A random-field ferromagnet on the simple cubic lattice, repeating every 27 sites

The infinite simple cubic lattice consists of the integer points (x, y, z), with metric R² = x² + y² + z². Spins σ = ±1 have H = −Σ J σσ′ − Σ η σ, with bonds on the pairs at R² = 1. The couplings have periods (3,0,0), (0,3,0) and (0,0,3). A cell's sites are a (0,0,0), b (1,0,0), c (2,0,0), d (0,1,0), e (1,1,0), f (2,1,0), g (0,2,0), h (1,2,0), i (2,2,0), j (0,0,1), k (1,0,1), l (2,0,1), m (0,1,1), n (1,1,1), o (2,1,1), p (0,2,1), q (1,2,1), r (2,2,1), s (0,0,2), t (1,0,2), u (2,0,2), v (0,1,2), w (1,1,2), x (2,1,2), y (0,2,2), z (1,2,2), A (2,2,2). Two letters name a bond, which may cross into the next cell. Unless listed, J = 1 and η = 0.

Sample 1: η = −1 on f; η = 1 on n, p, u; η = −2 on q; η = 2 on h, i, m; η = 3 on l; η = −4 on r; η = 4 on a, s; η = −5 on g, t, y; η = 6 on k.
Sample 2: η = 1 on m, A; η = −2 on y; η = 3 on k; η = −4 on b; η = 4 on s, t; η = −5 on d, l; η = 5 on q; η = −6 on e, n; η = 6 on r, u, w.
Sample 3: η = −1 on a, f, r, s; η = 1 on d; η = −2 on k; η = 2 on i, o; η = −3 on l, w; η = 4 on p; η = −5 on e, m; η = −6 on b, c, t; η = 6 on g, q.
Sample 4: η = −2 on r, v; η = 2 on k, o; η = 3 on j; η = −4 on e, f; η = 5 on q; η = −6 on a, x.

Bound each sample's ground-state energy per cell, E₀, over all configurations of the infinite lattice.

Per cell, E = −S + 2W, where S is the sum of the strengths |J| and |η|, and W is that sum over the broken (positive) terms. A path of bonds between opposite fields, written [a…b], must break a bond or an end's field. If such paths are weighted so that those through each term add to at most its strength, their total weight is at most W. Those tried here repeat no letter and have at most 6 terms.

Sample 1 has S = 129. Its shortest candidates have 3 terms ([ag], [fi], [gh], [gi], [gp], [hq], [ir], [kq], [kt], [lr], [nq], [pq], [pr], [py], [st], [sy], [tu]), and the best weights give W ≥ 12. Breaking ag, gh, kt, lr, st, sy, tu, i, p, q in every cell (a single letter is a field) would pay for these, but gives [adg] no break. Allowing up to 4, 5 terms (84, 410 candidates) gives 21, 22.
The certificate puts weight 1 on [ag], [gh], [gi], [ir], [kt], [kq], [lr], [nq], [py], [sy], [st], [tu], [adg], [abt], [fcl], [gpm], [hzy], [lor], [mvy], [knwt], [kjpr], [suAy]. So E₀ ≥ −129 + 2·22 = −85.
Setting σ = +1 on the whole cell breaks f, g, q, r, t, y, so W = 22 and E₀ = −85. The shortest paths proved 55% of W.

Sample 2 has S = 145. Its shortest candidates have 3 terms ([bk], [bt], [dm], [ew], [kl], [kn], [lr], [lu], [mn], [nq], [nw], [sy], [yA]), and the best weights give W ≥ 12. Breaking bk, bt, ew, kl, kn, lr, lu, nq, nw, sy, yA, m in every cell would pay for these, but gives [bhq] no break. Allowing up to 4, 5 terms (72, 370 candidates) gives 18, 25.
The certificate puts weight 1 on [bk], [bt], [dm], [ew], [kn], [lu], [lr], [nw], [nq], [sy], [yA], [bas], [dvw], [ehq], [lor], [ljs], [lkt], [bhzq], [dgpq], [dajk], [dfir], [ebcu], [efxw], [noxu], [nmpr]. So E₀ ≥ −145 + 2·25 = −95.
Setting σ = −1 only on b, d, e, n breaks ab, ad, bc, bh, bk, bt, df, dg, dm, dv, ef, eh, ew, kn, mn, no, nq, nw, l, y, so W = 25 and E₀ = −95. The shortest paths proved 48% of W.

Sample 3 has S = 142. Its shortest candidates have 3 terms ([ad], [ag], [ci], [de], [df], [dm], [fi], [fo], [ir], [kq], [lo], [mo], [mp], [or], [pr], [qr]), and the best weights give W ≥ 9. Breaking ci, kq, lo, mo, mp, a, d, f, r in every cell would pay for these, but gives [bhq] no break. Allowing up to 4, 5 terms (90, 490 candidates) gives 17, 19.
The certificate puts weight 1 on [ag], [ci], [de], [kq], [lo], [mp], [mo], [pr], [bhq], [ehg], [fig], [gys], [gdm], [kjp], [lrq], [qzt], [qnw], [iAzw], [mvyp]. So E₀ ≥ −142 + 2·19 = −104.
Setting σ = +1 only on g, p, q breaks ag, dg, gh, gi, gy, hq, jp, kq, mp, nq, pr, py, qr, qz, d, i, o, so W = 19 and E₀ = −104. The shortest paths proved 47% of W.

Sample 4 has S = 117. Its shortest candidates have 3 terms ([aj], [fo], [or], [ox], [qr]), and the best weights give W ≥ 4. Breaking aj, qr, o in every cell would pay for these, but gives [asj] no break. Allowing up to 4, 5 terms (26, 160 candidates) gives 10, 12.
The certificate puts weight 1 on [aj], [fo], [ox], [qr], [asj], [abk], [enq], [ehq], [jmv], [qpr], [ktux], [qzyv]. So E₀ ≥ −117 + 2·12 = −93.
Setting σ = −1 on the whole cell breaks j, k, o, q, so W = 12 and E₀ = −93. The shortest paths proved 33% of W.

All this took 0.2 s, with the cell's paths already listed.